Stark shift of 2-ethylfuran at 300 kV/cm

Treat 2-ethylfuran (SMILES CCc1ccco1), with the dihedral O–C–C–C near 60°, as a rigid rotor with principal axes a, b and c, ignoring nuclear spin and any torsion or inversion (whose tunnelling can average away a component of a real dipole). Its calculated dipole (B3LYP/def2-SVPD) is 0.21 D along the a axis, 0.55 D along the b axis and 0.06 D along the c axis. With no angular momentum about the field, a state is a function of the field's direction n = (x, y, z) in the frame (a, b, c). In GHz, with its rounded rotational constants, a coupling of 0.5034 per D·kV/cm and L = −i n×∇ on the unit sphere,

H = 6.73 L_x² + 1.93 L_y² + 1.64 L_z² − 31.7x − 83.1y − 9.1z.

Bound its lowest eigenvalue E, and how well 300 kV/cm orients the dipole. All claims are about this model, not about experiment.

Bounds, including derived ones and any figure marked "at least", are rounded outwards (lower ones down, upper ones up), and the field term's minimum is rounded down. Gaps and percentages come from the printed bounds.

The field term alone gives E ≥ −89.4054. To use the kinetic energy, take Barta's bound E ≥ min Hψ/ψ with ψ = exp(k·n). The linear part of this local energy is (3.57k_x − 31.7)x + (8.37k_y − 83.1)y + (8.66k_z − 9.1)z, and the rest is −6.73(n×k)_x² − 1.93(n×k)_y² − 1.64(n×k)_z². Cancelling the linear part, with k ≈ (8.88, 9.93, 1.05), proves E ≥ −823, worse than before. The better choice k = (1, 2.34, 0.254) has

Hψ/ψ ≈ −28.13x − 63.514y − 6.9z − 9.104x² + 7.675xy + 0.98xz − 2.074y² + 8yz − 38.781z².

Add 39.22(x² + y² + z² − 1), which is zero, and complete the squares:

30.12(x + 0.1274y + 0.01628z − 0.467)² + 36.66(y + 0.1074z − 0.8174)² + 0.008268(z − 0.3012)² − 70.284.

Done in exact fractions, this gives E ≥ −70.29.

From above, k = (1.4, 3, 0.3) has |⟨n⟩| = coth 2|k| − 1/(2|k|) = 0.849589, with |k| = 3.32415, and energy (0.849589/3.32415)(1.785·1.4² + 4.185·3² + 4.33·0.3² − 31.7·1.4 − 83.1·3 − 9.1·0.3). Hence E ≤ −65.13.

For a convergent ladder, keep the spherical harmonics up to J, and within the rest replace the field term by its minimum, about −89.4054. That lowers H and leaves only shell J + 1 coupled; higher shells lie above 1.64(J + 2)(J + 3) − 89.4054. At J = 0 the coupled levels solve E = −31.7²/[3(−85.84 − E)] − 83.1²/[3(−81.04 − E)] − 9.1²/[3(−80.75 − E)], and the bound is the least of all these.

J | lower | Ritz (upper) | gap/|E| | time
0 | −107 | 0 | 162% | 4 ms
1 | −97 | −47 | 76% | 5 ms
2 | −86 | −61 | 38% | 5 ms
3 | −74.1 | −64.9 | 14% | 6 ms
4 | −66.57 | −65.72 | 1.3% | 7 ms
5 | −65.926 | −65.871 | 0.083% | 7 ms
6 | −65.8923 | −65.8889 | 0.0052% | 10 ms
7 | −65.89059 | −65.89041 | 0.00027% | 10 ms
8 | −65.890508 | −65.890501 | 1.1×10⁻⁵% | 20 ms

So the exponentials miss E by 6.7% from below and 1.2% from above, and the ladder passes them at J = 4 and J = 4. Second-order perturbation theory, −(31.7²/3.57 + 83.1²/8.37 + 9.1²/8.66)/3 = −372, is too low by at least 300. Harmonic libration about the field, with quanta 17.14 and 33.10, gives half their sum less 89.4054, or −64.29, too high by at least 1.6. Taken alone, the dipole along a gives [−21.979, −21.978], the dipole along b gives [−59.710, −59.709] and the dipole along c gives [−2.6547, −2.6546]; their sum is too low by at least 18.

E is concave in the field, and its slope against the relative field is −√(31.7² + 83.1² + 9.1²)⟨cos⟩, for the angle between dipole and field. At 297 and 303 kV/cm it is at least −65.1228 and −66.65886, against at most −65.8905 midway. So (−65.1228 + 65.8905)/0.01 ≤ √(31.7² + 83.1² + 9.1²)⟨cos⟩ ≤ (−65.8905 + 66.65886)/0.01, and for 2-ethylfuran ⟨cos⟩ lies in [0.85867, 0.85942]. The last Ritz state has ⟨n⟩ = (0.35, 0.781, 0.084), uncertified, for a dipole along (0.355, 0.929, 0.102). The next eigenvalue of this H, 3.57 above E without a field, lies in [−49.16365, −49.16347] by the last row's matrices, which is 16.7268 to 16.7271 above it.

Gaps and ratios use the printed bounds unless stated. Intermediate decimals and uncertified values are each rounded from full precision. The comparisons with E use the table's best bounds, which are tighter than the worked exponentials'.